Stretching zero-point energy of BeCl₂

Consider the 2 bonds of BeCl₂, leaving out all other motion: 1 and 2 are Be–Cl (1.806 Å, a = 1.5 Å⁻¹). With Δrᵢ a bond's extension and aᵢ its Morse parameter, let xᵢ = aᵢΔrᵢ ∈ ℝ, pᵢ = −i∂/∂xᵢ and yᵢ = 1 − exp(−xᵢ). Wilson's kinetic matrix and B3LYP/def2-TZVPP force constants, rounded and without couplings under 0.4%, give symmetric matrices g and f. In cm⁻¹, H = p·gp + y·fy, with

p·gp = 5.29(p₁² + p₂²) − 8.4p₁p₂,
y·fy = 34500(y₁² + y₂²) + 2600y₁y₂.

Bound its lowest eigenvalue E. All claims are about this model, not about experiment.

Bounds, including any figure marked "at least" or "at most", are rounded outwards (lower ones down, upper ones up); within lower bounds, ε and d·η/2 are rounded up, and the bonds' energies down, while the full N is shrunk slightly. The percentages below come from the printed numbers.

Uncoupled, each bond would be a Morse oscillator with energy √(gᵢᵢfᵢᵢ) − gᵢᵢ/4, in all 2·425.884 = 851.768. Since |2gᵢⱼpᵢpⱼ| ≤ ε(gᵢᵢpᵢ² + gⱼⱼpⱼ²) for ε = |gᵢⱼ|/√(gᵢᵢgⱼⱼ), and likewise for f, paying for the cross terms leaves the shares (0.206, 0.206) of the gᵢᵢ and (0.962, 0.962) of the fᵢᵢ. So E ≥ 2·189.9 = 379.8, and with one quantum in bond 1 the next level is at least 757.97.

Completing a square with any vector field F(x) gives p·gp ≥ div F − F·g⁻¹F. Take F = N(y − η) for a matrix N with diagonal d, so that div F = Σdᵢ(1 − yᵢ), and put η = f⁻¹d/2. What remains is a quadratic form, and

E ≥ tr N − d·η/2 whenever f − Nᵀg⁻¹N ⪰ 0.

For N = diag(197.5, 197.5) that matrix has the pivots 14600, 28.9, and E ≥ 395 − 0.55. The choice N = √(gf) makes the matrix vanish. Its trace is half the sum of the harmonic frequencies 395.1, 1122.6, which before their rounding is at least 758.84. It has d = (379.42, 379.42) and η = (0.00530, 0.00530), whose unrounded values give d·η/2 ≤ 2.02. A rounded version that passes the test exactly is N = [379.41, −181.88; −181.88, 379.41], which gives 756.80.

From above, take the product of exp(−bᵢ(1 − mᵢ)xᵢ + bᵢyᵢ), with b = (80.76, 80.76) and means ⟨y⟩ = m = (0.00597, 0.00597). Its energy is 424.67 (kinetic) + 424.64 (variances) + 2.55 (m·fm). Ritz's method multiplies it by polynomials in y. Each distance below is to the best opposite bound, 756.82 or 757.09, relative to the anharmonic correction 2.02.

method | bound | distance | time
N diagonal | ≥ 394.45 | 18000% | 20 ms
N full (4 entries) | ≥ 756.82 | 13% | 2 ms
degree 0 (1 function) | ≤ 851.9 | 4710% | 10 ms
degree 2 (6 functions) | ≤ 771.9 | 747% | 10 ms
degree 4 (15 functions) | ≤ 760.0 | 157% | 10 ms
degree 6 (28 functions) | ≤ 757.71 | 44% | 10 ms
degree 8 (45 functions) | ≤ 757.23 | 20% | 10 ms
degree 12 (91 functions) | ≤ 757.09 | 13% | 20 ms
degree 16 (153 functions) | ≤ 757.09 | 13% | 20 ms

Temple's inequality, with the variance 0.3904 at degree 16 and the next level's bound 757.97, gives E ≥ 756.64. That is no better than the full N. So 756.82 ≤ E ≤ 757.09 for BeCl₂, and the uncoupled value is too high by at least 94.

Relative to the diagonal, bonds 1 and 2 are coupled by −0.794 in g and 0.038 in f, and their y's have correlation −0.506 in the Ritz state. Ignoring it costs at most 370 from below (N diagonal) and at most 96 from above (a product).

Gaps and ratios use the printed bounds unless stated. Intermediate decimals and uncertified values are each rounded from full precision. The final lower bound is that of the full N, kept to eight decimals. The rounded N that is printed proves less.